Moment hierarchy for the spin-5/2 Heisenberg model on the tungsten carbide net

Spins 5/2 sit on the infinite tungsten carbide net (trigonal-prismatic sites). Its 3D cell has two sites (A1, A2), and A2(−1,0,0) is A2 shifted by (−1,0,0) cells. Each cell's six bonds are equivalent, with J = 1: A1–A2, A1–A2(−1,0,0), A1–A2(0,1,0), A1–A2(0,0,1), A1–A2(−1,0,1), A1–A2(0,1,1).
H = Σ J Sᵢ·Sⱼ counts each bond once, with ħ = 1. Bound the ground-state energy per site, e.

Bounds and proved ranges are rounded outwards (lower ends down, upper ends up), and a tiny safety margin can shift even round values. Gaps and percentages come from the printed numbers.

Let c be the mean of ⟨S·S⟩ over the bonds. Then e = 3c. Squares give a first bound. Their four-spin terms cancel by S×S = iS, and an unbonded pair is given its extreme S·S.
Let S be A1's spin, and L the sum over A2, A2(−1,0,0), A2(0,1,0), A2(0,0,1), A2(−1,0,1), A2(0,1,1). For U = −16S − 2.5 L + iS×L and V = 40 + S·L,
  0 ≤ U†·U + V² = 3840 + 186S·L + 15L².
On average S·L = 6c and L² ≤ 240, so 1116c ≥ −7440.
Multiplying by 0.002688 gives e ≥ −19.99872 + R, with the remainder R = 0.0002 c (rounded away from zero). Since c ≥ −35/4, R ≥ −0.00175. So e ≥ −20.0005.

Any state bounds e from above. These repeat a unit along the given cell vectors, perhaps with commuting or disjoint gates on top, so that interval arithmetic can evaluate them on the infinite lattice.
optimized unit | repeated by | e ≤
two unentangled spins | (1,0,0) (0,1,0) (0,0,1) | −18.75 + 10⁻⁶
two spins with 6 commuting gates exp(−iθSᶻSᶻ), one a bond, in local axes | (1,0,0) (0,1,0) (0,0,1) | −19.3852
one 6-site cluster | (1,1,−1) (1,0,1) (0,1,1) | −19.0104
one 6-site cluster joined by three 2-site gates | (1,1,−1) (1,0,1) (0,1,1) | −19.1266

The matrix ⟨P†Q⟩ over any list of operators is positive semidefinite in every state. A ground state averaged over symmetries keeps its energy, so entries can be equated under translations and 24 point operations, and many vanish or coincide by spin symmetries and time reversal. Optimizing over the remaining entries, or moments, is a semidefinite program, whose dual certificate is verified in interval arithmetic. The list is centred on A1, with 1 included, and reach is the sum of an operator's sites' distances from the centre, in bonds. For example, with A1, A2, A2(−1,0,0) as sites 0 to 2, the matrix's real part, summed over components, includes
P \ Q | S₀ | S₁ | S₂ | iS₀×S₁ | iS₀×S₂
S₀ | 35/4 | c | c | −c | −c
S₁ | c | 35/4 | ⟨S₁·S₂⟩ | c | 0
S₂ | c | ⟨S₁·S₂⟩ | 35/4 | 0 | c
iS₀×S₁ | −c | c | 0 | 1225/16 − c − ⟨(S₀·S₁)²⟩ | (35/4)⟨S₁·S₂⟩ − Re⟨(S₀·S₁)(S₀·S₂)⟩
iS₀×S₂ | −c | 0 | c | (35/4)⟨S₁·S₂⟩ − Re⟨(S₀·S₁)(S₀·S₂)⟩ | 1225/16 − c − ⟨(S₀·S₂)²⟩

rung | operators added (how many) | moments | e ≥ | relative gap to −19.3852 | seconds
1 | Sᵢ to reach 1 (7) | 4 | −26.2501 | 35% | <0.1
2 | Sᵢ to reach 3 (69) | 41 | −26.2501 | 35% | <0.1
3 | Sᵢ·Sⱼ on bonds to reach 5 (126) | 167 | −26.2501 | 35% | 0.2
4 | Sᵢ×Sⱼ on bonds to reach 5 (126) | 410 | −19.6681 | 1.5% | 1
5 | rank-2 SᵢSⱼ on bonds to reach 5 (126) | 410 | −19.6655 | 1.4% | 2
6 | products of spins two steps apart to reach 2 (105) | 1028 | −19.5601 | 0.90% | 4
7 | three-spin products to reach 2 (60) | 1125 | −19.5498 | 0.85% | 4
8 | Sᵢ to reach 4 (143); Sᵢ·Sⱼ on bonds to reach 7 (288); Sᵢ×Sⱼ on bonds to reach 7 (288); rank-2 SᵢSⱼ on bonds to reach 7 (288) | 2650 | −19.5229 | 0.71% | 38
Rank 2 is the symmetric traceless part of the tensor product, and pairs two steps apart get all three products. Three-spin products live on connected triples, as Sᵢ(Sⱼ·Sₖ) and Sᵢ·(Sⱼ×Sₖ). The levels of a six-arm star require 6c ≥ −40, but rungs 1, 2 and 3 have −52.500, −52.500 and −52.500. Rung 4 has −39.336.

Starting from rung 7's −19.5498, each group of operators is either dropped or extended by one shell, and the extensions' gains were used to choose rung 8:
operators | e ≥ if dropped | next reach (how many) | moments | e ≥ if extended
Sᵢ | −19.6815 | 4 (143) | 1465 | −19.5413
Sᵢ·Sⱼ on bonds | −19.5667 | 7 (288) | 1521 | −19.5496
Sᵢ×Sⱼ on bonds | −19.6766 | 7 (288) | 1914 | −19.5346
rank-2 SᵢSⱼ on bonds | −19.5498 | 7 (288) | 2310 | −19.5498
products of spins two steps apart | −19.5692 | 4 (609) | 3177 | −19.5416
three-spin products | −19.5601 | 3 (180) | 1661 | −19.5400
Dropping Sᵢ costs most, 0.1317 or 80% of that rung's gap. Of the extensions that were run, that of Sᵢ×Sⱼ on bonds gains most, 0.0152 or 9.2% of that rung's gap.

Rung 8 raises the −20.0005 worked out above to −19.5229, with a separate certificate that isn't printed. So −19.5229 ≤ e ≤ −19.3852, which is 0.6352 to 0.7729 below the unentangled state's −18.75. Quantum Monte Carlo on 1024 sites at temperature 1/20 gives an uncertified −19.4908 ± 0.0040, 23% of the way from the lower bound to the upper. Minimizing and maximizing a mean under rung 7 and e ≤ −19.3852 bounds it too.
symmetry-averaged mean | rung 8, uncertified | proved range
S·S on A1–A1(1,0,0) (2 steps) | 6.066 | 5.774 to 6.220
S·S on A1–A1(0,0,1) (2 steps) | 6.114 | 5.805 to 6.240
S·S on A1–A2(1,1,0) (3 steps) | −6.013 | −6.329 to −5.561
S·S on A1–A2(1,0,0) (3 steps) | −5.983 | −6.288 to −5.497
S·S on A1–A1(1,−1,0) (4 steps) | 5.964 | 5.347 to 6.223